# Second-order perturbation theory made rigorous with dressed annihilators: one O–O σ bond and two lone pairs of the hydroperoxide ion

The hydroperoxide ion (HO₂⁻, SMILES O[O-], with its heavy atoms numbered from the left). It lies in the xy plane. Bond lengths in Å: O1–O2 1.46. We keep 6 electrons in 4 localized RHF/cc-pVDZ orbitals, and freeze the other 12. Filled in the mean field: 1 = σ(O1–O2), 2 = p(O2), 3 = pz(O2). Empty: 4 = σ*(O1–O2).

H = Σ h_pq E_pq + ½ Σ (pq|rs) (E_pq E_rs − δ_qr E_ps), where E_pq = a†_p↑ a_q↑ + a†_p↓ a_q↓. It is defined by these rounded integrals, in units of 5 millihartree, with h_pq = h_qp and (pq|rs) = (qp|rs) = (rs|pq). Any others are zero.
h11 = −648, h22 = −639, h33 = −640, h44 = −566, h14 = 109
(11|11) = 151, (11|22) = 102, (11|33) = 102, (11|44) = 135, (22|22) = 151, (22|33) = 137, (22|44) = 123, (33|33) = 153, (33|44) = 123, (44|44) = 143
(12|12) = 4, (13|13) = 4, (14|14) = 41, (23|23) = 8, (24|24) = 6, (34|34) = 6
(11|14) = 13, (22|14) = −33, (33|14) = −33, (44|14) = −10
(12|24) = −5, (13|34) = −5

Proved bounds are rounded outwards, and the gaps between them come from the printed numbers. Means, estimates and other approximate numbers below are rounded one at a time, so a list of them can miss its exact total in the last digit, and one that shows as zero may just be small.

The aim is to bound the lowest energy E of 6 electrons from below. The plan, which follows Hastings, is to square operators that annihilate the ground state to first order in the repulsion. Write E12 for E_pq with p = 1 and q = 2, n1 = E11, T12 = E12 + E21, a1 = a_1↑ and |A|² = A†A.

## Normal order about the mean field

The mean-field determinant Φ = |2220⟩ has the energy −2067, which is worked out below. Let i and j run over its filled orbitals and a and b over its empty ones, and count holes and excited electrons by x1 = 2 − n1, x2 = 2 − n2, x3 = 2 − n3 and x4 = n4. Then
H = −2067 + F + V + V† + W,
where V = ½ Σ (ia|jb) E_ai E_bj excites two electrons:
V = 20.5 E41² + 3 E42² + 3 E43²
W is the rest of the repulsion, written with operators X_pq (p ≤ q) that give zero on Φ: the de-excitations E_ia, the T_ij and T_ab, and δn_p, which is n_p less its value in Φ. It is Σ (pq|rs) X_pq† X_rs, with a factor ½ on each term in which neither X is a de-excitation. That leaves a one-electron operator F. It is the Fock operator, measured from Φ,
97 x1 + 22 x2 + 21 x3 + 143 x4
less the self-repulsion that W gives to a single hole or excited electron, which is ½ Σ_k (ik|kj) or ½ Σ_c (ac|cb), summed over the orbitals on its own side:
F = 17.5 x1 − 59.5 x2 − 61.5 x3 + 71.5 x4

## A trial state

H is small enough to diagonalize numerically, so we use the ground state and its energy to choose a short trial state, allowing up to seven configurations and 26 determinants in all. For an upper bound, mix these configurations, where |2220⟩ means a†_1↑ a†_1↓ a†_2↑ a†_2↓ a†_3↑ a†_3↓ acting on the vacuum, and so on:
φ1 = |2220⟩
φ2 = |0222⟩
φ3 = |2202⟩ + |2022⟩
The determinant |2220⟩ has the energy −2·648 − 2·639 − 2·640 + 151 + 151 + 153 + 4·102 + 4·102 + 4·137 − 2·4 − 2·4 − 2·8 = −2067. By the Slater–Condon rules, the lower triangle of ⟨φi|H + 2067|φj⟩ is
φ1: 0
φ2: 41, 316
φ3: 12, 8, 304
Take ψ = 50 φ1 − 6 φ2 − 2 φ3. Then ⟨ψ|H + 2067|ψ⟩ = −14216 and ⟨ψ|ψ⟩ = 2544, so E ≤ −2067 − 14216/2544 ≤ −2072.58.

For comparison, second-order perturbation theory lowers the energy by Σ (ia|jb)(2 (ia|jb) − (ib|ja))/(ε_a + ε_b − ε_i − ε_j). With the diagonal of the Fock matrix as ε, and one term for each set of orbitals, that is 1681/480 + 36/330 + 36/328 ≈ 3.72. It is an estimate, and not a bound in either direction.

## Dropping the rest of the repulsion

W gives zero on Φ, so dropping it costs nothing at first order. But it has to be nonnegative, and the factor ½, or the rounding of the integrals, can spoil that. Here T12² has the coefficient 2, |E24|² has 6 and each of their cross terms −5, whose square is more than the product. Add a little of some |X|², and pay for that out of F, using |E_ia|² ≤ x_i + x_a, δn_p² ≤ 2 x_p, and T_pq² ≤ 2 x_p + 2 x_q for two filled or two empty orbitals. Where W has some to spare, it can give to F instead, because an integer q has q² ≥ ±q. We tune these amounts numerically for the best bound, together with the weights of the squares in the next section.

Since the δn add up to zero, δn4 can be eliminated, and an exact Cholesky factorization of the coefficients then shows that
W + 7.4 δn1² + 2.2 T12² + 2.2 T13² − 2.2 δn2² − 3.5 δn3² − 6.4 δn4² ≥ 0.
The terms after W are at most 23.6 x1 + 2.2 x2 + 0.9 x3 − 6.4 x4, which comes out of F.

## Dressing the annihilators

To first order the ground state is (1 − ½ Σ t_iajb E_ai E_bj) Φ, for some amplitudes t. To that order it is annihilated by a_a + θ_a and by a_i† + θ_i, where
θ_a = Σ t_iajb a_i E_bj (summed over i, j, b) and θ_i = −Σ t_iajb a_a† E_bj (summed over a, j, b).
Square each of these with a weight w_p, and add its partner w_p |θ_p†|², and the same for spin down. The squares contain w_p x_p, which comes out of F. Their cross terms add up to exactly V + V† if
t_iajb = (ia|jb)/(w_i + w_a + w_j + w_b).
What remains is the anticommutator w_p (θ†θ + θθ†), in which the partner has cancelled the terms with six fermion operators. To bound it, expand θ = Σ c_m m, where each m is a different product of three operators that create holes or excited electrons. Each m†m + mm† is at most 1. If m and m′ have no factor in common, m† anticommutes with m′. If they share one or two factors, their cross terms are at most ½ |c c′| or |c c′| times the number of holes and excited electrons in the spin orbitals that they don't share.

The constants add up to the second-order formula with w_a in place of ε_a and −w_i in place of ε_i, so the weights should be as large as F allows. Its coefficients of x, after paying for W, are (−6.1, −61.7, −62.4, 77.9). There are as many holes as excited electrons, so a chemical potential can move any amount from one side to the other. Only the sums w_i + w_a matter, and the tightest limit is about w3 + w4 ≤ 15.5. It can be worth exceeding a limit, but then the leftover one-electron operator goes negative, and that is paid for below. To avoid that, some must also be kept back for the cross terms, and a term b T_pq between two filled or two empty orbitals needs the amounts kept back from them to have a product of about b² or more. We alternate between tuning and adjusting what is kept back for the cross terms, and stop after three adjustments. Tuning the weights numerically, together with the changes to W, gives
w1 = 63, w2 = 8.1, w3 = 7.3, w4 = 7.3
The second-order formula then gives 1681/140.6 + 36/30.8 + 36/29.2 ≈ 14.36.
With Σ for the sum over the two spins, and rounding up,
θ1 = −(41/140.6) a4†E41
63 Σ (θ1†θ1 + θ1θ1†) ≤ 10.72
θ2 = −(6/30.8) a4†E42
8.1 Σ (θ2†θ2 + θ2θ2†) ≤ 0.62
θ3 = −(6/29.2) a4†E43
7.3 Σ (θ3†θ3 + θ3θ3†) ≤ 0.62
θ4 = (41/140.6) a1E41 + (6/30.8) a2E42 + (6/29.2) a3E43
7.3 Σ (θ4†θ4 + θ4θ4†) ≤ 2.42 + 0.86 x1 + 0.71 x2 + 0.73 x3

Subtracting all this leaves the one-electron operator
−69.96 x1 − 70.51 x2 − 70.43 x3 + 70.6 x4
It is zero in Φ. Filling the lowest eigenvectors of its matrix, with their eigenvalues bounded in exact arithmetic, shows that it is never below 0. Hence
E ≥ −2067 − 10.72 − 0.62 − 0.62 − 2.42 = −2081.38

The lower bound is at most 8.80 below the upper bound. Evaluating each nonnegative part in ψ shows where that slack lies.

| part | slack |
| --- | --- |
| the squares of the dressed operators | 5.58 |
| their partners | 0.19 |
| the bounds on the anticommutators | 0.11 |
| the dropped W, and the bounds on the terms added to it | 2.89 |
| the leftover one-electron operator | 0.02 |
| rounding of the total and of the rows above | 0.01 |

We also tried keeping parts of |E14|² and |E34|² back from W and dressing them too, but tuning showed that little or nothing is worth keeping, so we stay with the simpler proof. For such a try we roughly estimate each de-excitation's gain, and take up to four, in the order of their orbitals, from those whose estimates are over 8% of the largest.

## Result

So −2081.38 ≤ E ≤ −2072.58 is proved for this Hamiltonian. The window is 8.80 wide (about 44 millihartree), against the 5.58 by which the upper bound lies below the mean-field determinant. Diagonalizing in floating point gives E ≈ −2072.68, which isn't part of the proof.

# The same method for one C–C π bond and one C–N σ bond of the molecule C=C(N=N)NC

The molecule C₃H₇N₃ (SMILES C=C(N=N)NC, with its heavy atoms numbered from the left). Bond lengths in Å: C1–C2 1.34; C2–N5 1.39. We keep 4 electrons in 4 localized RHF/6-31G orbitals, and freeze the other 42. Filled in the mean field: 1 = σ(C2–N5), 2 = π(C1–C2). Empty: 3 = π*(C1–C2), 4 = σ*(C2–N5).

H = Σ h_pq E_pq + ½ Σ (pq|rs) (E_pq E_rs − δ_qr E_ps), where E_pq = a†_p↑ a_q↑ + a†_p↓ a_q↓. It is defined by these rounded integrals, in units of 10 millihartree, with h_pq = h_qp and (pq|rs) = (qp|rs) = (rs|pq). Any others are zero.
h11 = −242, h22 = −155, h33 = −131, h44 = −128, h13 = 1, h14 = −8, h23 = 21
(11|11) = 77, (11|22) = 36, (11|33) = 41, (11|44) = 70, (22|22) = 44, (22|33) = 45, (22|44) = 38, (33|33) = 48, (33|44) = 43, (44|44) = 70
(12|12) = 1, (13|13) = 2, (14|14) = 17, (23|23) = 13, (24|24) = 1, (34|34) = 3
(11|13) = −1, (11|14) = −4, (11|23) = −11, (22|14) = 7, (33|14) = 7, (33|23) = −2, (44|13) = −1, (44|14) = −2, (44|23) = −12
(12|13) = −1, (12|24) = 1, (12|34) = −2, (13|24) = −1, (13|34) = 2, (14|23) = −4, (24|34) = −2

The aim is to bound the lowest energy E of 4 electrons from below.

## Normal order about the mean field

The mean-field determinant Φ = |2200⟩ has the energy −531, which is worked out below. Let i and j run over its filled orbitals and a and b over its empty ones, and count holes and excited electrons by x1 = 2 − n1, x2 = 2 − n2, x3 = n3 and x4 = n4. Then
H = −531 + F + V + V† + W,
where V = ½ Σ (ia|jb) E_ai E_bj excites two electrons:
V = E31² − E31E42 + 8.5 E41² − 4 E41E32 + 6.5 E32² + 0.5 E42²
W is the rest of the repulsion, written with operators X_pq (p ≤ q) that give zero on Φ: the de-excitations E_ia, the T_ij and T_ab, and δn_p, which is n_p less its value in Φ. That leaves a one-electron operator F. It is the Fock operator, measured from Φ,
94 x1 + 40 x2 + 26 x3 + 70 x4 + T14
less the self-repulsion that W gives to a single hole or excited electron, which is ½ Σ_k (ik|kj) or ½ Σ_c (ac|cb), summed over the orbitals on its own side:
F = 55 x1 + 17.5 x2 + 0.5 x3 + 33.5 x4 + T14

## A trial state

H is small enough to diagonalize numerically, so we use the ground state and its energy to choose a short trial state, allowing up to seven configurations and 26 determinants in all. For an upper bound, mix these configurations, where |2200⟩ means a†_1↑ a†_1↓ a†_2↑ a†_2↓ acting on the vacuum, and so on:
φ1 = |2200⟩
φ2 = |2020⟩
φ3 = |0202⟩
φ4 = |↑↑↓↓⟩ − 2|↑↓↑↓⟩ + |↑↓↓↑⟩ + |↓↑↑↓⟩ − 2|↓↑↓↑⟩ + |↓↓↑↑⟩
φ5 = |0022⟩
The determinant |2200⟩ has the energy −2·242 − 2·155 + 77 + 44 + 4·36 − 2·1 = −531. By the Slater–Condon rules, the lower triangle of ⟨φi|H + 531|φj⟩ is
φ1: 0
φ2: 13, 70
φ3: 17, 0, 229
φ4: −24, −12, −12, 1944
φ5: 0, 17, 13, −24, 297
Take ψ = 100 φ1 − 18 φ2 − 7 φ3 + φ4 + φ5. Then ⟨ψ|H + 531|ψ⟩ = −39500 and ⟨ψ|ψ⟩ = 10386, so E ≤ −531 − 39500/10386 ≤ −534.80.

For comparison, second-order perturbation theory lowers the energy by Σ (ia|jb)(2 (ia|jb) − (ib|ja))/(ε_a + ε_b − ε_i − ε_j). With the diagonal of the Fock matrix as ε, and one term for each set of orbitals, that is 4/240 + 52/230 + 289/328 + 169/132 + 1/220 ≈ 2.41.

## Dropping the rest of the repulsion

W gives zero on Φ, so dropping it costs nothing at first order. But it has to be nonnegative, and the factor ½, or the rounding of the integrals, can spoil that. Here |E24|² has the coefficient 1, T34² has 1.5 and each of their cross terms −2, whose square is more than the product. Add a little of some |X|², and pay for that out of F, using |E_ia|² ≤ x_i + x_a, δn_p² ≤ 2 x_p, and T_pq² ≤ 2 x_p + 2 x_q for two filled or two empty orbitals. Where W has some to spare, it can give to F instead, because an integer q has q² ≥ ±q.

Since the δn add up to zero, δn4 can be eliminated, and an exact Cholesky factorization of the coefficients then shows that
W + 0.2 δn2² + 1.4 δn4² + 1.6|E13|² + 6.1|E14|² + 2.1|E24|² + 0.6 T34² − 3.8 δn1² − 0.8 δn3² ≥ 0.
The terms after W are at most 3.9 x1 + 2.5 x2 + 2 x3 + 12.2 x4, which comes out of F.

## Dressing the annihilators

The constants add up to the second-order formula with w_a in place of ε_a and −w_i in place of ε_i, so the weights should be as large as F allows. Its coefficients of x, after paying for W, are (51.1, 15, −1.5, 21.3). Only the sums w_i + w_a matter, and the tightest limit is about w2 + w3 ≤ 13.5. It can be worth exceeding a limit, but then the leftover one-electron operator goes negative, and that is paid for below. Tuning the weights numerically, together with the changes to W, gives
w1 = 41, w2 = 5.4, w3 = 5.4, w4 = 21
The second-order formula then gives 4/92.8 + 52/72.8 + 289/124 + 169/21.6 + 1/52.8 ≈ 10.93.
With Σ for the sum over the two spins, and rounding up,
θ1 = −(2/92.8) a3†E31 + (1/72.8) a3†E42 − (17/124) a4†E41 + (4/72.8) a4†E32
41 Σ (θ1†θ1 + θ1θ1†) ≤ 1.99 + 0.36 x1 + 0.48 x2 + 0.61 x3 + 0.54 x4
θ2 = (4/72.8) a3†E41 − (13/21.6) a3†E32 + (1/72.8) a4†E31 − (1/52.8) a4†E42
5.4 Σ (θ2†θ2 + θ2θ2†) ≤ 3.97 + 0.2 x1 + 0.19 x2 + 0.26 x3 + 0.27 x4
θ3 = (2/92.8) a1E31 − (1/72.8) a1E42 − (4/72.8) a2E41 + (13/21.6) a2E32
5.4 Σ (θ3†θ3 + θ3θ3†) ≤ 3.98 + 0.28 x1 + 0.27 x2 + 0.19 x3 + 0.21 x4
θ4 = (17/124) a1E41 − (4/72.8) a1E32 − (1/72.8) a2E31 + (1/52.8) a2E42
21 Σ (θ4†θ4 + θ4θ4†) ≤ 1.02 + 0.27 x1 + 0.3 x2 + 0.24 x3 + 0.19 x4

Subtracting all this leaves the one-electron operator
8.99 x1 + 8.36 x2 − 8.2 x3 − 0.91 x4 + T14
It is zero in Φ. Filling the lowest eigenvectors of its matrix, with their eigenvalues bounded in exact arithmetic, shows that it is never below −0.25. Hence
E ≥ −531 − 1.99 − 3.97 − 3.98 − 1.02 − 0.25 = −542.21

The lower bound is at most 7.41 below the upper bound.

| part | slack |
| --- | --- |
| the squares of the dressed operators | 4.66 |
| their partners | 0.27 |
| the bounds on the anticommutators | 0.23 |
| the dropped W, and the bounds on the terms added to it | 1.90 |
| the leftover one-electron operator | 0.35 |

We also tried keeping parts of |E14|² and |E23|² back from W and dressing them too, but that raised the bound by only about 0.1, so we stay with the simpler proof.

## Result

So −542.21 ≤ E ≤ −534.80 is proved for this Hamiltonian. The window is 7.41 wide (about 74 millihartree), against the 3.8 by which the upper bound lies below the mean-field determinant. Diagonalizing in floating point gives E ≈ −534.84, which isn't part of the proof.

# The same method for one C–N σ bond and one N–H σ bond of the formamidinium ion with the three bonds at C in one plane

The formamidinium ion (CH₅N₂⁺, SMILES NC=[NH2+], with its heavy atoms numbered from the left), with the three bonds at C in one plane. Bond lengths in Å: C–N3 1.30; N3–H7 1.01. We keep 4 electrons in 4 localized RHF/6-31G* orbitals, and freeze the other 20. Filled in the mean field: 1 = σ(C–N3), 2 = σ(N3–H7). Empty: 3 = σ*(N3–H7), 4 = σ*(C–N3).

H = Σ h_pq E_pq + ½ Σ (pq|rs) (E_pq E_rs − δ_qr E_ps), where E_pq = a†_p↑ a_q↑ + a†_p↓ a_q↓. It is defined by these rounded integrals, in units of 10 millihartree, with h_pq = h_qp and (pq|rs) = (qp|rs) = (rs|pq). Any others are zero.
h11 = −306, h22 = −282, h33 = −171, h44 = −166, h12 = −20, h13 = −4, h14 = 26, h23 = −29, h24 = 5, h34 = 4
(11|11) = 83, (11|22) = 49, (11|33) = 44, (11|44) = 73, (22|22) = 78, (22|33) = 68, (22|44) = 48, (33|33) = 67, (33|44) = 44, (44|44) = 71
(12|12) = 2, (13|13) = 2, (14|14) = 16, (23|23) = 17, (24|24) = 2, (34|34) = 2
(11|12) = 1, (11|13) = −1, (11|14) = −5, (11|23) = 12, (11|24) = −3, (11|34) = 1, (22|12) = 3, (22|13) = 3, (22|14) = −11, (22|23) = 6, (33|12) = 2, (33|13) = 2, (33|14) = −10, (33|24) = 1, (33|34) = 1, (44|13) = −1, (44|14) = −3, (44|23) = 12, (44|24) = −3, (44|34) = 1
(12|13) = 2, (12|14) = −2, (12|23) = 1, (12|24) = −1, (12|34) = −1, (13|24) = −1, (13|34) = −2, (14|23) = −5, (14|24) = −1, (14|34) = −1, (23|34) = 1, (24|34) = 2

The aim is to bound the lowest energy E of 4 electrons from below.

## Normal order about the mean field

The mean-field determinant Φ = |2200⟩ has the energy −823, which is worked out below. Let i and j run over its filled orbitals and a and b over its empty ones, and count holes and excited electrons by x1 = 2 − n1, x2 = 2 − n2, x3 = n3 and x4 = n4. Then
H = −823 + F + V + V† + W,
where V = ½ Σ (ia|jb) E_ai E_bj excites two electrons:
V = E31² − E31E42 + 8 E41² − 5 E41E32 − E41E42 + 8.5 E32² + E42²
W is the rest of the repulsion, written with operators X_pq (p ≤ q) that give zero on Φ: the de-excitations E_ia, the T_ij and T_ab, and δn_p, which is n_p less its value in Φ. That leaves a one-electron operator F. It is the Fock operator, measured from Φ,
127 x1 + 108 x2 + 34 x3 + 58 x4 − 16 T12 − T23 + T24 + 6 T34
less the self-repulsion that W gives to a single hole or excited electron, which is ½ Σ_k (ik|kj) or ½ Σ_c (ac|cb), summed over the orbitals on its own side:
F = 84.5 x1 + 68 x2 − 0.5 x3 + 21.5 x4 − 14 T12 − T23 + T24 + 5 T34

## A trial state

H is small enough to diagonalize numerically, so we use the ground state and its energy to choose a short trial state, allowing up to seven configurations and 26 determinants in all. For an upper bound, mix these configurations, where |↑↓02⟩ means a†_1↑ a†_2↓ a†_4↑ a†_4↓ acting on the vacuum, and so on:
φ1 = |2200⟩
φ2 = |2020⟩
φ3 = |0202⟩
φ4 = |↑↑↓↓⟩ − 2|↑↓↑↓⟩ + |↑↓↓↑⟩ + |↓↑↑↓⟩ − 2|↓↑↓↑⟩ + |↓↓↑↑⟩
φ5 = |↑↓02⟩ − |↓↑02⟩
φ6 = |0022⟩
φ7 = |2002⟩
The determinant |2200⟩ has the energy −2·306 − 2·282 + 83 + 78 + 4·49 − 2·2 = −823. By the Slater–Condon rules, the lower triangle of ⟨φi|H + 823|φj⟩ is
φ1: 0
φ2: 17, 191
φ3: 16, 0, 264
φ4: −30, −24, −24, 2862
φ5: 2, 0, −32, −36, 498
φ6: 0, 16, 17, −30, 0, 459
φ7: 2, 2, 2, 6, −36, 2, 293
Take ψ = 200 φ1 − 17 φ2 − 12 φ3 + 2 φ4 − 2 φ5 + φ6 − φ7. Then ⟨ψ|H + 823|ψ⟩ = −110985 and ⟨ψ|ψ⟩ = 40491, so E ≤ −823 − 110985/40491 ≤ −825.74.

For comparison, second-order perturbation theory lowers the energy by Σ (ia|jb)(2 (ia|jb) − (ib|ja))/(ε_a + ε_b − ε_i − ε_j). With the diagonal of the Fock matrix as ε, and one term for each set of orbitals, that is 4/322 + 84/327 + 256/370 + 2/351 + 289/284 + 4/332 ≈ 2.00.

## Dropping the rest of the repulsion

W gives zero on Φ, so dropping it costs nothing at first order. But it has to be nonnegative, and the factor ½, or the rounding of the integrals, can spoil that. Here T12² has the coefficient 1, |E13|² has 2 and each of their cross terms 2, whose square is more than the product. Add a little of some |X|², and pay for that out of F, using |E_ia|² ≤ x_i + x_a, δn_p² ≤ 2 x_p, and T_pq² ≤ 2 x_p + 2 x_q for two filled or two empty orbitals. Where W has some to spare, it can give to F instead, because an integer q has q² ≥ ±q.

Since the δn add up to zero, δn4 can be eliminated, and an exact Cholesky factorization of the coefficients then shows that
W + 3.4 δn4² + 0.9 T12² + 2.8|E13|² + 2.8|E24|² + 0.9 T34² − 5.8 δn1² − 0.3 δn2² ≥ 0.
The terms after W are at most −1.2 x1 + 4.3 x2 + 4.6 x3 + 11.4 x4, which comes out of F.

## Dressing the annihilators

The constants add up to the second-order formula with w_a in place of ε_a and −w_i in place of ε_i, so the weights should be as large as F allows. Its coefficients of x, after paying for W, are (85.7, 63.7, −5.1, 10.1). Only the sums w_i + w_a matter, and the tightest limit is about w2 + w3 ≤ 58.6. It can be worth exceeding a limit, but then the leftover one-electron operator goes negative, and that is paid for below. Tuning the weights numerically, together with the changes to W, gives
w1 = 34, w2 = 19, w3 = 19, w4 = 28
The second-order formula then gives 4/106 + 84/100 + 256/124 + 2/109 + 289/76 + 4/94 ≈ 6.81.
With Σ for the sum over the two spins, and rounding up,
θ1 = −(2/106) a3†E31 + (1/100) a3†E42 − (16/124) a4†E41 + (5/100) a4†E32 + (1/109) a4†E42
34 Σ (θ1†θ1 + θ1θ1†) ≤ 1.45 + 0.3 x1 + 0.39 x2 + 0.45 x3 + 0.39 x4
θ2 = (5/100) a3†E41 − (17/76) a3†E32 + (1/100) a4†E31 + (1/109) a4†E41 − (2/94) a4†E42
19 Σ (θ2†θ2 + θ2θ2†) ≤ 2.09 + 0.29 x1 + 0.24 x2 + 0.36 x3 + 0.39 x4
θ3 = (2/106) a1E31 − (1/100) a1E42 − (5/100) a2E41 + (17/76) a2E32
19 Σ (θ3†θ3 + θ3θ3†) ≤ 2.08 + 0.36 x1 + 0.33 x2 + 0.24 x3 + 0.28 x4
θ4 = (16/124) a1E41 − (5/100) a1E32 − (1/109) a1E42 − (1/100) a2E31 − (1/109) a2E41 + (2/94) a2E42
28 Σ (θ4†θ4 + θ4θ4†) ≤ 1.21 + 0.41 x1 + 0.45 x2 + 0.31 x3 + 0.24 x4

Subtracting all this leaves the one-electron operator
50.34 x1 + 43.29 x2 − 25.46 x3 − 19.2 x4 − 14 T12 − T23 + T24 + 5 T34
It is zero in Φ. Filling the lowest eigenvectors of its matrix, with their eigenvalues bounded in exact arithmetic, shows that it is never below −0.58. Hence
E ≥ −823 − 1.45 − 2.09 − 2.08 − 1.21 − 0.58 = −830.41

The lower bound is at most 4.67 below the upper bound.

| part | slack |
| --- | --- |
| the squares of the dressed operators | 2.46 |
| their partners | 0.04 |
| the bounds on the anticommutators | 0.09 |
| the dropped W, and the bounds on the terms added to it | 0.97 |
| the leftover one-electron operator | 1.10 |
| rounding of the total and of the rows above | 0.01 |

We also tried keeping parts of |E14|² and |E23|² back from W and dressing them too, but that raised the bound by only about 0.09, so we stay with the simpler proof.

## Result

So −830.41 ≤ E ≤ −825.74 is proved for this Hamiltonian. The window is 4.67 wide (about 47 millihartree), against the 2.74 by which the upper bound lies below the mean-field determinant. Diagonalizing in floating point gives E ≈ −825.80, which isn't part of the proof.

# The same method for 4 electrons in 4 orbitals of the molecule CC1(Cl)B=C1 with its C1–C2 bond stretched to 1.80 Å

The molecule C₃H₄BCl (SMILES CC1(Cl)B=C1, with its heavy atoms numbered from the left), with its C1–C2 bond stretched from 1.50 to 1.80 Å. Bond lengths in Å: C2–Cl 1.79; C2–B 1.50; B–C5 1.36; C2–C5 1.63. We keep 4 electrons in 4 delocalized RHF/6-31G orbitals, named by their main parts, and freeze the other 40. Filled in the mean field: 1 = σ(C2–Cl) + σ(C2–B–C5), 2 = σ(C2–Cl) − σ(C2–B–C5). Empty: 3 = σ*(C2–Cl), 4 = σ*(C2–C5).

H = Σ h_pq E_pq + ½ Σ (pq|rs) (E_pq E_rs − δ_qr E_ps), where E_pq = a†_p↑ a_q↑ + a†_p↓ a_q↓. It is defined by these rounded integrals, in millihartree, with h_pq = h_qp and (pq|rs) = (qp|rs) = (rs|pq). Any others are zero.
h11 = −2097, h22 = −1868, h33 = −1361, h44 = −1202, h12 = 2, h13 = −182, h14 = −85, h23 = −69, h24 = 114, h34 = −8
(11|11) = 508, (11|22) = 447, (11|33) = 482, (11|44) = 436, (22|22) = 446, (22|33) = 423, (22|44) = 458, (33|33) = 514, (33|44) = 407, (44|44) = 569
(12|12) = 122, (13|13) = 94, (14|14) = 49, (23|23) = 60, (24|24) = 95, (34|34) = 33
(11|12) = 19, (11|13) = 65, (11|14) = 39, (11|23) = 8, (11|24) = −37, (11|34) = 9, (22|12) = −21, (22|13) = 35, (22|14) = 11, (22|23) = 28, (22|24) = −25, (33|12) = 56, (33|13) = 69, (33|14) = 45, (33|23) = 9, (33|24) = −65, (33|34) = −17, (44|12) = −98, (44|13) = 70, (44|14) = −7, (44|23) = 75, (44|24) = −7, (44|34) = 25
(12|13) = −25, (12|14) = 15, (12|23) = −46, (12|24) = −24, (12|34) = −34, (13|14) = 23, (13|23) = 50, (13|24) = −42, (13|34) = 8, (14|23) = −13, (14|24) = −54, (14|34) = −7, (23|24) = −13, (24|34) = 33

The aim is to bound the lowest energy E of 4 electrons from below.

## Normal order about the mean field

The mean-field determinant Φ = |2200⟩ has the energy −5432, which is worked out below. Let i and j run over its filled orbitals and a and b over its empty ones, and count holes and excited electrons by x1 = 2 − n1, x2 = 2 − n2, x3 = n3 and x4 = n4. Then
H = −5432 + F + V + V† + W,
where V = ½ Σ (ia|jb) E_ai E_bj excites two electrons:
V = 47 E31² + 23 E31E41 + 50 E31E32 − 42 E31E42 + 24.5 E41² − 13 E41E32 − 54 E41E42 + 30 E32² − 13 E32E42 + 47.5 E42²
W is the rest of the repulsion, written with operators X_pq (p ≤ q) that give zero on Φ: the de-excitations E_ia, the T_ij and T_ab, and δn_p, which is n_p less its value in Φ. That leaves a one-electron operator F. It is the Fock operator, measured from Φ,
817 x1 + 650 x2 + 295 x3 + 442 x4 − T13
less the self-repulsion that W gives to a single hole or excited electron, which is ½ Σ_k (ik|kj) or ½ Σ_c (ac|cb), summed over the orbitals on its own side:
F = 502 x1 + 366 x2 + 21.5 x3 + 141 x4 − T12 − T13 − 4 T34

## A trial state

H is small enough to diagonalize numerically, so we use the ground state and its energy to choose a short trial state, allowing up to seven configurations and 26 determinants in all. For an upper bound, mix these configurations, where |↑↓02⟩ means a†_1↑ a†_2↓ a†_4↑ a†_4↓ acting on the vacuum, and so on:
φ1 = |2200⟩
φ2 = |0220⟩
φ3 = |2002⟩
φ4 = |↑↓02⟩ − |↓↑02⟩
φ5 = |↑↓20⟩ − |↓↑20⟩
φ6 = |↑↑↓↓⟩ + |↑↓↑↓⟩ − 2|↑↓↓↑⟩ − 2|↓↑↑↓⟩ + |↓↑↓↑⟩ + |↓↓↑↑⟩
φ7 = |2020⟩
The determinant |2200⟩ has the energy −2·2097 − 2·1868 + 508 + 446 + 4·447 − 2·122 = −5432. By the Slater–Condon rules, the lower triangle of ⟨φi|H + 5432|φj⟩ is
φ1: 0
φ2: 94, 1506
φ3: 95, 0, 1557
φ4: 108, 0, −242, 3690
φ5: −100, 86, 0, 66, 2968
φ6: 252, 48, 48, 234, −234, 19440
φ7: 60, 122, 33, 0, 166, −204, 1278
Take ψ = 200 φ1 − 12 φ2 − 13 φ3 − 7 φ4 + 7 φ5 − 2 φ6 − 9 φ7. Then ⟨ψ|H + 5432|ψ⟩ = −998925 and ⟨ψ|ψ⟩ = 40638, so E ≤ −5432 − 998925/40638 ≤ −5456.5.

For comparison, second-order perturbation theory lowers the energy by Σ (ia|jb)(2 (ia|jb) − (ib|ja))/(ε_a + ε_b − ε_i − ε_j). With the diagonal of the Fock matrix as ε, and one term for each set of orbitals, that is 8836/2224 + 1058/2371 + 5000/2057 + 5548/2204 + 2401/2518 + 5832/2351 + 3600/1890 + 338/2037 + 9025/2184 ≈ 19.0.

## Dropping the rest of the repulsion

W gives zero on Φ, so dropping it costs nothing at first order. But it has to be nonnegative, and the factor ½, or the rounding of the integrals, can spoil that. Add a little of some |X|², and pay for that out of F, using |E_ia|² ≤ x_i + x_a, δn_p² ≤ 2 x_p, and T_pq² ≤ 2 x_p + 2 x_q for two filled or two empty orbitals. Where W has some to spare, it can give to F instead, because an integer q has q² ≥ ±q.

Since the δn add up to zero, δn4 can be eliminated, and an exact Cholesky factorization of the coefficients then shows that
W + 9 δn1² + 4 δn2² + 27|E13|² + 17|E14|² + 7|E23|² + |E24|² + 6 T34² ≥ 0.
The terms after W are at most 62 x1 + 16 x2 + 46 x3 + 30 x4, which comes out of F.

## Dressing the annihilators

The constants add up to the second-order formula with w_a in place of ε_a and −w_i in place of ε_i, so the weights should be as large as F allows. Its coefficients of x, after paying for W, are (440, 350, −24.5, 111). Only the sums w_i + w_a matter, and the tightest limit is about w2 + w3 ≤ 325.5. It can be worth exceeding a limit, but then the leftover one-electron operator goes negative, and that is paid for below. Tuning the weights numerically, together with the changes to W, gives
w1 = 210, w2 = 123, w3 = 123, w4 = 259
The second-order formula then gives 8836/666 + 1058/802 + 5000/579 + 5548/715 + 2401/938 + 5832/851 + 3600/492 + 338/628 + 9025/764 ≈ 60.1.
With Σ for the sum over the two spins, and rounding up,
θ1 = −(94/666) a3†E31 − (23/802) a3†E41 − (50/579) a3†E32 + (42/715) a3†E42 − (23/802) a4†E31 − (49/938) a4†E41 + (13/715) a4†E32 + (54/851) a4†E42
210 Σ (θ1†θ1 + θ1θ1†) ≤ 17.4 + 7.3 x1 + 9.2 x2 + 12.2 x3 + 12.6 x4
θ2 = −(50/579) a3†E31 + (13/715) a3†E41 − (60/492) a3†E32 + (13/628) a3†E42 + (42/715) a4†E31 + (54/851) a4†E41 + (13/628) a4†E32 − (95/764) a4†E42
123 Σ (θ2†θ2 + θ2θ2†) ≤ 11.9 + 5.9 x1 + 4.8 x2 + 8.4 x3 + 8.2 x4
θ3 = (94/666) a1E31 + (23/802) a1E41 + (50/579) a1E32 − (42/715) a1E42 + (50/579) a2E31 − (13/715) a2E41 + (60/492) a2E32 − (13/628) a2E42
123 Σ (θ3†θ3 + θ3θ3†) ≤ 13.9 + 12.4 x1 + 12.6 x2 + 4.5 x3 + 5.2 x4
θ4 = (23/802) a1E31 + (49/938) a1E41 − (13/715) a1E32 − (54/851) a1E42 − (42/715) a2E31 − (54/851) a2E41 − (13/628) a2E32 + (95/764) a2E42
259 Σ (θ4†θ4 + θ4θ4†) ≤ 17.1 + 15 x1 + 14.6 x2 + 7.9 x3 + 6.5 x4

Subtracting all this leaves the one-electron operator
189.4 x1 + 185.8 x2 − 180.5 x3 − 180.5 x4 − T12 − T13 − 4 T34
It is zero in Φ. Filling the lowest eigenvectors of its matrix, with their eigenvalues bounded in exact arithmetic, shows that it is never below −0.4. Hence
E ≥ −5432 − 17.4 − 11.9 − 13.9 − 17.1 − 0.4 = −5492.7

The lower bound is at most 36.2 below the upper bound.

| part | slack |
| --- | --- |
| the squares of the dressed operators | 22.5 |
| their partners | 0.4 |
| the bounds on the anticommutators | 2.7 |
| the dropped W, and the bounds on the terms added to it | 9.9 |
| the leftover one-electron operator | 0.6 |
| rounding of the total and of the rows above | 0.1 |

We also tried keeping parts of |E13|², |E14|², |E23|² and |E24|² back from W and dressing them too, but tuning showed that little or nothing is worth keeping, so we stay with the simpler proof.

## Result

So −5492.7 ≤ E ≤ −5456.5 is proved for this Hamiltonian. The window is 36.2 millihartree wide, against the 24.5 by which the upper bound lies below the mean-field determinant. Diagonalizing in floating point gives E ≈ −5459.2, which isn't part of the proof.